Building the Kantorovich potential of five electrons on 11 sites of a triangular lattice

A finite lattice model has five electrons, at most one per site. Along two unit vectors at 60°, the sites are A (1,0), B (2,0), C (3,0), D (0,1), E (1,1), F (2,1), G (3,1), H (0,2), J (1,2), K (2,2), L (3,2):

   A B C
  D E F G
   H J K L

The Coulomb pair energy 36/r is rounded to w = 36, 21, 18, 14, 12, 10, 10 at squared distances r² = 1, 3, 4, 7, 9, 12, 13. The mean occupations are ρ = A 0.5, B 0.7, C 0.3, D 0.2, E 0.3, F 0.7, G 0.5, H 0.3, J 0.2, K 0.7, L 0.6. A plan is a mixture of configurations (lists of occupied sites) with these means, and V is the least mean repulsion of any plan. No quantum state with these occupations has less.

The pair energies are
   B  C  D  E  F  G  H  J  K  L
A 36 18 36 36 21 14 21 18 14 10
B    36 21 36 36 21 18 21 18 14
C       14 21 36 36 14 18 21 18
D          36 18 12 36 21 14 10
E             36 18 36 36 21 14
F                36 21 36 36 21
G                   14 21 36 36
H                      36 18 12
J                         36 18
K                            36

Given any potential u on the sites, call a configuration's repulsion minus its sum of u its net energy. If c is the lowest of the 462 net energies, averaging gives V ≥ c + Σ u_i ρ_i. Start from the Fermi–Amaldi potential, 4/5 of Σ_{j≠i} w_ij ρ_j, rounded: u = A 77, B 88, C 96, D 78, E 106, F 104, G 97, H 75, J 101, K 90, L 73. The lowest is CDEJL, with c = 206 − 96 − 78 − 106 − 101 − 73 = −248, so V ≥ −248 + 447.1 = 199.1.

If every lowest configuration has at most k electrons in a set S, but ρ(S) > k, raising u on S by δ gains δ(ρ(S) − k), until a fuller configuration ties. Each step scans many sets for an S with a large gain. It lists the configurations that are lowest, then one that ties with them soonest and its present net energy.
1. S = BEFK has ρ = 2.4 but gets 1 from CDEJL. CDEGK has 2 there, at 229 − 96 − 78 − 106 − 97 − 90 = −238, so δ = 10. Now u = (77, 98, 96, 78, 116, 114, 97, 75, 101, 100, 73), c = −258, V ≥ 213.1.
2. S = FGKL has ρ = 2.5 but gets at most 2 from CDEGK, CDEJL, CDEKL. DEFGK has 3 there, at 263 − 78 − 116 − 114 − 97 − 100 = −242, so δ = 16. Now u = (77, 98, 96, 78, 116, 130, 113, 75, 101, 116, 89), c = −290, V ≥ 221.1.
3. S = ABCFHJ has ρ = 2.7 but gets 1 from CDEGK, CDEKL, DEFGK. BDFGK has 2 there, at 248 − 98 − 78 − 130 − 113 − 116 = −287, so δ = 3. Now u = (80, 101, 99, 78, 116, 133, 113, 78, 104, 116, 89), c = −293, V ≥ 226.2.
4. S = AB has ρ = 1.2 but gets at most 1 from BDFGK, BDFKL, CDEGK, CDEKL, CDFJL, CEFKL, DEFGK. ABGJK has 2 there, at 235 − 80 − 101 − 113 − 104 − 116 = −279, so δ = 14. Now u = (94, 115, 99, 78, 116, 133, 113, 78, 104, 116, 89), c = −307, V ≥ 229.
5. S = BCEFGHL has ρ = 3.4 but gets at most 3 from ABGJK, BDFGK, BDFKL. AEFGL has 4 there, at 242 − 94 − 116 − 133 − 113 − 89 = −303, so δ = 4. Now u = (94, 119, 103, 78, 120, 137, 117, 82, 104, 116, 93), c = −319, V ≥ 230.6.
6. S = ABCEFJK has ρ = 3.4 but gets at most 3 from AEFGL, BDFGK, BDFGL, BDFKL, BFGHL. ABFKL has 4 there, at 242 − 94 − 119 − 137 − 116 − 93 = −317, so δ = 2. Now u = (96, 121, 105, 78, 122, 139, 117, 82, 106, 118, 93), c = −325, V ≥ 231.4.
7. S = BCGHL has ρ = 2.4 but gets 2 from ABFKL, ACEKL, ACFJL, AEFGL, BDFGK, BDFKL, BEFKL. ABGHK has 3 there, at 210 − 96 − 121 − 117 − 82 − 118 = −324, so δ = 1. Now u = (96, 122, 106, 78, 122, 139, 118, 83, 106, 118, 94), c = −327, V ≥ 231.8.

The lowest configurations can now be mixed into ρ, and such a plan attains the bound:
probability | configuration | repulsion | sum of u
0.2 | ABGHK | 36 + 14 + 21 + 14 + 21 + 18 + 18 + 14 + 36 + 18 = 210 | 537
0.2 | ACFJL | 18 + 21 + 18 + 10 + 36 + 18 + 18 + 36 + 21 + 18 = 214 | 541
0.2 | BDFGK | 21 + 36 + 21 + 18 + 18 + 12 + 14 + 36 + 36 + 36 = 248 | 575
0.2 | BEFKL | 36 + 36 + 18 + 14 + 36 + 21 + 14 + 36 + 21 + 36 = 268 | 595
0.1 | ACEKL | 18 + 36 + 14 + 10 + 21 + 21 + 18 + 21 + 14 + 36 = 209 | 536
0.1 | BFGHL | 36 + 21 + 18 + 14 + 36 + 21 + 21 + 14 + 36 + 12 = 229 | 556
Hence V = 0.2·210 + 0.2·214 + 0.2·248 + 0.2·268 + 0.1·209 + 0.1·229 = 231.8, which is 47.51 below the mean field, Σ_{i<j} w_ij ρ_i ρ_j = 279.31. Relative to that 47.51, the gap was 69% initially, 23% after step 2, 5.9% after step 4 and 0.84% after step 6.